The vorticity at which a superconducting ring nucleates in a non-uniform field

The linearized Ginzburg–Landau operator H = (−i∇ − A)² + 4r² acts on the continuum ring 1/2 < r < 1, with ∂ψ/∂r = 0 at r = 1/2 and ∂ψ/∂r = 0 at r = 1. The field is B = 10 + 8r², in the hole too, plus a line of 0.5 flux quanta at the centre, so A_φ = 0.5/r + 5r + 2r³. Which angular factor e^(imφ) has the lowest level E, and what is E?

Bounds are rounded outwards (lower ones down, upper ones up). Gaps come from the printed numbers.

The enclosed flux is Φ = 0.5 + 5r² + 2r⁴ quanta, and sector m has the potential (m − Φ)²/r² + 4r². Since 1.875 ≤ Φ ≤ 7.5, any m < 1 or m > 8 has a higher potential everywhere than the nearer of those two, and can't be lowest. Put r = 1/2 + ½x and call the radial function f(x). For f > 0 obeying the boundary conditions, a sector's lowest level lies within the range of Hf/f (Barta). When its numerator and denominator are expanded in x^j(1 − x)^(n − j), with n the larger degree, Hf/f is a weighted mean of the ratios of their coefficients. Numerical solutions suggest separating the sectors at 7.4.

m = 4: Hf = [−(64 + 128x + 64x²)f″ − (64 + 64x)f′ + (305 − 752x + 128x² + 696x³ + 430x⁴ + 176x⁵ + 48x⁶ + 8x⁷ + x⁸)f]/(16 + 32x + 16x²), with f′(1) = 0 and f′(0) = 0.
  f = 53 + 78x² − 195x³ + 163x⁴ − 59x⁵ + 12x⁶, f′ = 156x − 585x² + 652x³ − 295x⁴ + 72x⁵,
  Hf/f = (6181 + 5072x + 72622x² − 185499x³ + 209097x⁴ − 58203x⁵ − 58392x⁶ + 27174x⁷ + 39x⁸ + 2934x⁹ + 1118x¹⁰ + 389x¹¹ + 267x¹² + 37x¹³ + 12x¹⁴)/(848 + 1696x + 2096x² − 624x³ − 2384x⁴ + 1152x⁵ + 912x⁶ − 560x⁷ + 192x⁸).
The ratios are 6181/848 ≈ 7.29, 91606/13568 ≈ 6.75, 701029/101312 ≈ 6.92, 3331465/465488 ≈ 7.16, 10599433/1462992 ≈ 7.25, 23808004/3314448 ≈ 7.18, 39256908/5567856 ≈ 7.05, 48775068/7036912 ≈ 6.93, 46243884/6723232 ≈ 6.88, 33380848/4837040 ≈ 6.90, 18003696/2584720 ≈ 6.97, 6988688/997888 ≈ 7.00, 1836496/264320 ≈ 6.95, 294784/43264 ≈ 6.81, 22848/3328 ≈ 6.87, all below 7.4.

m = 1: Hf = [−(64 + 128x + 64x²)f″ − (64 + 64x)f′ + (65 + 400x + 896x² + 888x³ + 478x⁴ + 176x⁵ + 48x⁶ + 8x⁷ + x⁸)f]/(16 + 32x + 16x²).
  f = 5 − 9x² + 6x³, f′ = −18x + 18x²,
  Hf/f = (1477 + 3152x + 439x² − 2226x³ − 3274x⁴ − 1736x⁵ + 1266x⁶ + 1324x⁷ + 629x⁸ + 216x⁹ + 39x¹⁰ + 6x¹¹)/(80 + 160x − 64x² − 192x³ + 48x⁴ + 96x⁵).
The ratios are 1477/80 ≈ 18.46, 19399/1040 ≈ 18.65, 113194/5936 ≈ 19.07, 387270/19632 ≈ 19.73, 860372/41808 ≈ 20.58, 1294188/60240 ≈ 21.48, 1329432/60048 ≈ 22.14, 915848/41616 ≈ 22.01, 403440/19872 ≈ 20.30, 104464/6368 ≈ 16.40, 14560/1280 ≈ 11.38, 1312/128 ≈ 10.25, all above 7.4.

m = 2: Hf = [−(64 + 128x + 64x²)f″ − (64 + 64x)f′ + (17 + 16x + 640x² + 824x³ + 462x⁴ + 176x⁵ + 48x⁶ + 8x⁷ + x⁸)f]/(16 + 32x + 16x²).
  f = 3 − 3x² + 2x³, f′ = −6x + 6x²,
  Hf/f = (435 + 432x + 717x² + 1306x³ − 502x⁴ − 664x⁵ + 406x⁶ + 420x⁷ + 211x⁸ + 72x⁹ + 13x¹⁰ + 2x¹¹)/(48 + 96x − 64x³ + 16x⁴ + 32x⁵).
The ratios are 435/48 ≈ 9.06, 5217/624 ≈ 8.36, 28962/3600 ≈ 8.05, 98974/12176 ≈ 8.13, 231148/26864 ≈ 8.60, 384308/40688 ≈ 9.45, 459192/43312 ≈ 10.60, 390952/32560 ≈ 12.01, 232080/17056 ≈ 13.61, 92528/5984 ≈ 15.46, 23008/1280 ≈ 17.98, 2848/128 ≈ 22.25, all above 7.4.

m = 3: Hf = [−(64 + 128x + 64x²)f″ − (64 + 64x)f′ + (97 − 368x + 384x² + 760x³ + 446x⁴ + 176x⁵ + 48x⁶ + 8x⁷ + x⁸)f]/(16 + 32x + 16x²).
  f = 22 − 4x² − 33x³ + 49x⁴ − 25x⁵ + 6x⁶, f′ = −8x − 99x² + 196x³ − 125x⁴ + 36x⁵,
  Hf/f = (2646 + 6112x + 3132x² − 21809x³ + 35477x⁴ − 17641x⁵ − 11034x⁶ + 10186x⁷ − 820x⁸ + 418x⁹ + 360x¹⁰ + 215x¹¹ + 137x¹² + 23x¹³ + 6x¹⁴)/(352 + 704x + 288x² − 656x³ − 336x⁴ + 640x⁵ + 80x⁶ − 208x⁷ + 96x⁸).
The ratios are 2646/352 ≈ 7.52, 43156/5632 ≈ 7.66, 323374/41472 ≈ 7.80, 1455655/185840 ≈ 7.83, 4398968/565152 ≈ 7.78, 9494046/1232624 ≈ 7.70, 15190599/1988144 ≈ 7.64, 18396916/2410896 ≈ 7.63, 16982196/2212240 ≈ 7.68, 11877160/1532432 ≈ 7.75, 6173780/791632 ≈ 7.80, 2305168/297152 ≈ 7.76, 585904/77104 ≈ 7.60, 92768/12480 ≈ 7.43, 7408/960 ≈ 7.72, all above 7.4.

m = 5: Hf = [−(64 + 128x + 64x²)f″ − (64 + 64x)f′ + (641 − 1136x − 128x² + 632x³ + 414x⁴ + 176x⁵ + 48x⁶ + 8x⁷ + x⁸)f]/(16 + 32x + 16x²).
  f = 2 + 7x² − 10x³ + 4x⁴, f′ = 14x − 30x² + 16x³,
  Hf/f = (386 − 1120x + 8967x² − 14506x³ + 9760x⁴ + 1512x⁵ − 3838x⁶ − 364x⁷ + 234x⁸ + 280x⁹ + 119x¹⁰ + 22x¹¹ + 4x¹²)/(32 + 64x + 144x² + 64x³ − 144x⁴ − 32x⁵ + 64x⁶).
The ratios are 386/32 ≈ 12.06, 3512/448 ≈ 7.84, 22123/2960 ≈ 7.47, 98484/12064 ≈ 8.16, 288991/33312 ≈ 8.68, 569528/64864 ≈ 8.78, 783816/90560 ≈ 8.66, 775120/90912 ≈ 8.53, 553748/65024 ≈ 8.52, 277952/32352 ≈ 8.59, 91360/10672 ≈ 8.56, 17280/2112 ≈ 8.18, 1456/192 ≈ 7.58, all above 7.4.

m = 6: Hf = [−(64 + 128x + 64x²)f″ − (64 + 64x)f′ + (1105 − 1520x − 384x² + 568x³ + 398x⁴ + 176x⁵ + 48x⁶ + 8x⁷ + x⁸)f]/(16 + 32x + 16x²).
  f = 1 + 4x² − 4x³ + x⁴, f′ = 8x − 12x² + 4x³,
  Hf/f = (593 − 1520x + 6084x² − 9420x³ + 5023x⁴ + 2464x⁵ − 1016x⁶ − 312x⁷ − 113x⁸ + 16x⁹ + 20x¹⁰ + 4x¹¹ + x¹²)/(16 + 32x + 80x² + 64x³ − 48x⁴ − 32x⁵ + 16x⁶).
The ratios are 593/16 ≈ 37.06, 5596/224 ≈ 24.98, 28502/1488 ≈ 19.15, 98280/6144 ≈ 16.00, 236758/17328 ≈ 13.66, 401664/34720 ≈ 11.57, 488928/50192 ≈ 9.74, 440288/52416 ≈ 8.40, 303592/39104 ≈ 7.76, 162112/20288 ≈ 7.99, 63616/6944 ≈ 9.16, 15872/1408 ≈ 11.27, 1824/128 ≈ 14.25, all above 7.4.

m = 7: Hf = [−(64 + 128x + 64x²)f″ − (64 + 64x)f′ + (1697 − 1904x − 640x² + 504x³ + 382x⁴ + 176x⁵ + 48x⁶ + 8x⁷ + x⁸)f]/(16 + 32x + 16x²).
  f = 1 + 3x² − 2x³, f′ = 6x − 6x²,
  Hf/f = (1313 − 2288x + 5603x² − 7450x³ + 2270x⁴ + 2968x⁵ + 186x⁶ − 228x⁷ − 207x⁸ − 72x⁹ − 13x¹⁰ − 2x¹¹)/(16 + 32x + 64x² + 64x³ − 16x⁴ − 32x⁵).
The ratios are 1313/16 ≈ 82.06, 12155/208 ≈ 58.44, 54938/1264 ≈ 43.46, 156662/4720 ≈ 33.19, 303108/11920 ≈ 25.43, 407036/21136 ≈ 19.26, 384472/26576 ≈ 14.47, 261960/23504 ≈ 11.15, 135088/14240 ≈ 9.49, 54352/5600 ≈ 9.71, 15328/1280 ≈ 11.98, 2080/128 ≈ 16.25, all above 7.4.

m = 8: Hf = [−(64 + 128x + 64x²)f″ − (64 + 64x)f′ + (2417 − 2288x − 896x² + 440x³ + 366x⁴ + 176x⁵ + 48x⁶ + 8x⁷ + x⁸)f]/(16 + 32x + 16x²).
  f = 1 + 3x² − 2x³, f′ = 6x − 6x²,
  Hf/f = (2033 − 2672x + 7507x² − 10106x³ + 2254x⁴ + 3288x⁵ + 266x⁶ − 196x⁷ − 207x⁸ − 72x⁹ − 13x¹⁰ − 2x¹¹)/(16 + 32x + 64x² + 64x³ − 16x⁴ − 32x⁵).
The ratios are 2033/16 ≈ 127.06, 19691/208 ≈ 94.67, 92602/1264 ≈ 73.26, 272662/4720 ≈ 57.77, 541908/11920 ≈ 45.46, 744812/21136 ≈ 35.24, 713176/26576 ≈ 26.84, 477576/23504 ≈ 20.32, 225776/14240 ≈ 15.86, 76304/5600 ≈ 13.63, 17632/1280 ≈ 13.78, 2080/128 ≈ 16.25, all above 7.4.

So the ground state has m = 4. Polynomials fitted to flatten Hf/f about the numerical energies, checked exactly, for it and for m = 3, which lies about 0.711 higher:
degree | E ≥ | E ≤ | m = 3 level ≥ | ≤ | E's gap/splitting | seconds
3 | 2 | 19 | 5.4 | 14.4 | 24 | 0.01
4 | 5.7 | 8.4 | 6.8 | 8.8 | 3.8 | 0.02
6 | 6.87 | 7.10 | 7.63 | 7.75 | 0.32 | 0.02
8 | 6.968 | 6.992 | 7.6877 | 7.6933 | 0.034 | 0.03
11 | 6.97933 | 6.97974 | 7.690410 | 7.690508 | 5.8e-4 | 0.05
15 | 6.9795353 | 6.9795365 | 7.69045815 | 7.69045835 | 1.7e-6 | 0.08

The candidate sectors' lowest levels are about 19.107 (m = 1), 11.459 (m = 2), 7.6905 (m = 3), 6.9795 (m = 4), 8.424 (m = 5), 11.459 (m = 6), 15.991 (m = 7) and 22.165 (m = 8). The commutator bound H ≥ B + 4r² would claim 13, which is false here: it omits a boundary term.

The lowest sector as B is scaled, with the flux line fixed:
factor | m | lower | upper
0.3 | 1 | 3.3382 | 3.3383
0.55 | 2 | 4.0179 | 4.0180
0.85 | 3 | 5.8326 | 5.8327
1 | 4 | 6.9795 | 6.9796
1.1 | 4 | 7.8339 | 7.8340